The third electron miniband of a nonpolar ZnO/MgZnO superlattice with ten layers in 19.5 nm

At zero in-plane momentum, an electron's envelope u(z) has H = −(d/dz) p (d/dz) + V, with p = (38.1/m) meV nm² for a relative mass m. These model layers repeat without end:

layer | material | d (nm) | V (meV) | m
1 | Mg0.3Zn0.7O | 0.5 | 420 | 0.3
2 | ZnO | 2.5 | 0 | 0.24
3 | Mg0.3Zn0.7O | 0.5 | 420 | 0.3
4 | ZnO | 4 | 0 | 0.24
5 | Mg0.3Zn0.7O | 0.5 | 420 | 0.3
6 | ZnO | 3.5 | 0 | 0.24
7 | Mg0.3Zn0.7O | 0.5 | 420 | 0.3
8 | ZnO | 4 | 0 | 0.24
9 | Mg0.3Zn0.7O | 0.5 | 420 | 0.3
10 | ZnO | 3 | 0 | 0.24

Enclose miniband 3 for all Bloch vectors, in meV.

All bounds are rounded outwards (lower ones down, upper ones up). Widths, gaps and percentages come from the printed bounds.

A free (Neumann) cut lets u jump, so it can only lower the levels. A hard (Dirichlet) one forces u = 0, and can only raise them. Neither leaves any dependence on the Bloch vector. Cutting all ten interfaces leaves boxes with levels V + p(jπ/d)², from j = 0 if free and j = 1 if hard. Here p ≈ 127.0, 158.75, 127.0, 158.75, 127.0, 158.75, 127.0, 158.75, 127.0, 158.75 and pπ²/d² ≈ 5014, 250.7, 5014, 97.92, 5014, 127.9, 5014, 97.92, 5014, 174.1. Rounded outwards, the free levels start 0, 0, 0, 0 and the hard ones 98, 98, 128, 175.

Cutting through the middles of layers 1, 3, 5, 7 and 9 leaves five wells.

between layers | lowest free levels ≥ | lowest hard levels ≤
1 and 3 | 55.7 | 165.0
3 and 5 | 32.4, 152.6 | 74.6, 298.8
5 and 7 | 38.1, 185.0 | 94.0, 376.7
7 and 9 | 32.4, 152.6 | 74.6, 298.8
9 and 1 | 45.5 | 122.1

Sorted, these put miniband 3 in [38.1, 94.0] and miniband 4 above 45.5, which doesn't separate them.

Each level is certified by a count. A layer's solution with end values u and w gives ⟨H − E⟩ = a(u² + w²) − 2buw, where q = √(|E − V|/p), a = pq cot qd and b = pq/sin qd (hyperbolic if E < V). Adding these forms gives an exact Schur complement, a cyclic matrix in which neighbouring interfaces couple by −b (the last by +b if u is antiperiodic). So the levels below E number Σ ⌊qd/π⌋, over layers with E > V, plus that matrix's negative pivots (Wittrick–Williams).

By Floquet theory the bottom of miniband 3 is the third periodic level. At E = 59.7, with p and q unrounded in the later columns:

layer | E − V | q | qd | a | b
1 | −360.3 | 1.6843 | 0.842 | 311.39 | 226.29
2 | 59.7 | 0.6132 | 1.533 | 3.67 | 97.42
3 | −360.3 | 1.6843 | 0.842 | 311.39 | 226.29
4 | 59.7 | 0.6132 | 2.453 | −118.28 | 153.19
5 | −360.3 | 1.6843 | 0.842 | 311.39 | 226.29
6 | 59.7 | 0.6132 | 2.146 | −63.16 | 116.05
7 | −360.3 | 1.6843 | 0.842 | 311.39 | 226.29
8 | 59.7 | 0.6132 | 2.453 | −118.28 | 153.19
9 | −360.3 | 1.6843 | 0.842 | 311.39 | 226.29
10 | 59.7 | 0.6132 | 1.840 | −26.83 | 100.98

From the interface before layer 1, the diagonal is 284.56, 315.06, 315.06, 193.11, 193.11, 248.23, 248.23, 193.11, 193.11, 284.56 and the corner entry −100.98. These rounded entries have pivots 285, 135, 245, −16.1, 1655, 217, 186, −81.8, 480, 1.6, of the same signs as the exact ones, so the count is 0 + 2 = 2 and the bottom is above 59.7.

The top of miniband 3 is the third antiperiodic level. At E = 68.2:

layer | E − V | q | qd | a | b
1 | −351.8 | 1.6644 | 0.832 | 310.093 | 226.890
2 | 68.2 | 0.6554 | 1.639 | −7.067 | 104.291
3 | −351.8 | 1.6644 | 0.832 | 310.093 | 226.890
4 | 68.2 | 0.6554 | 2.622 | −181.807 | 209.476
5 | −351.8 | 1.6644 | 0.832 | 310.093 | 226.890
6 | 68.2 | 0.6554 | 2.294 | −91.862 | 138.799
7 | −351.8 | 1.6644 | 0.832 | 310.093 | 226.890
8 | 68.2 | 0.6554 | 2.622 | −181.807 | 209.476
9 | −351.8 | 1.6644 | 0.832 | 310.093 | 226.890
10 | 68.2 | 0.6554 | 1.966 | −43.446 | 112.758

From the interface before layer 1, the diagonal is 266.647, 303.026, 303.026, 128.286, 128.286, 218.231, 218.231, 128.286, 128.286, 266.647 and the corner entry 112.758. These rounded entries have pivots 267, 110, 204, −124, 482, 112, 45.5, −1004, 172, −0.68, of the same signs as the exact ones, so the count is 0 + 3 = 3 and the top is below 68.2.

Bisecting on the same count gives the levels for each choice of cut:

cut at | bottom ≥ | top ≤ | excess over the last row's width | time
every interface | 0 | 128 | 1420% | –
every barrier | 38.1 | 94.0 | 564% | 0.7 s
middle of layer 1 only | 59.0 | 69.2 | 21% | 0.2 s on average
middle of layer 2 only | 58.51 | 68.24 | 16% | –
middle of layer 3 only | 58.0 | 69.1 | 32% | –
middle of layer 4 only | 46.5 | 71.9 | 202% | –
middle of layer 5 only | 53.6 | 68.5 | 77% | –
middle of layer 6 only | 59.5 | 70.6 | 32% | –
middle of layer 7 only | 55.1 | 71.9 | 99.5% | –
middle of layer 8 only | 47.0 | 68.2 | 152% | –
middle of layer 9 only | 53.5 | 71.9 | 119% | –
middle of layer 10 only | 57.9 | 70.4 | 48% | –
no cut | 59.76 | 68.18 | – | 0.1 s

The free cut in layer 9 loses about 6.3 at the bottom. Adding γu² just after it and subtracting γu² just before it changes nothing in the uncut crystal, but makes the bound 58.48 at γ = 57, 59.75 at γ = 110 and 57.83 at γ = 230 meV nm. These γ are chosen from the uncut crystal's edge state, as about half, once and twice its p(du/dz)/u ≈ 113 there.

With no cut, the bottom is also at most 59.77 and the top at least 68.17, so the width lies in [8.40, 8.42]. Miniband 2 ends in [46.48, 46.49], so the gap below lies in [13.27, 13.29]. Miniband 4 starts in [71.84, 71.85], so the gap above lies in [3.66, 3.68].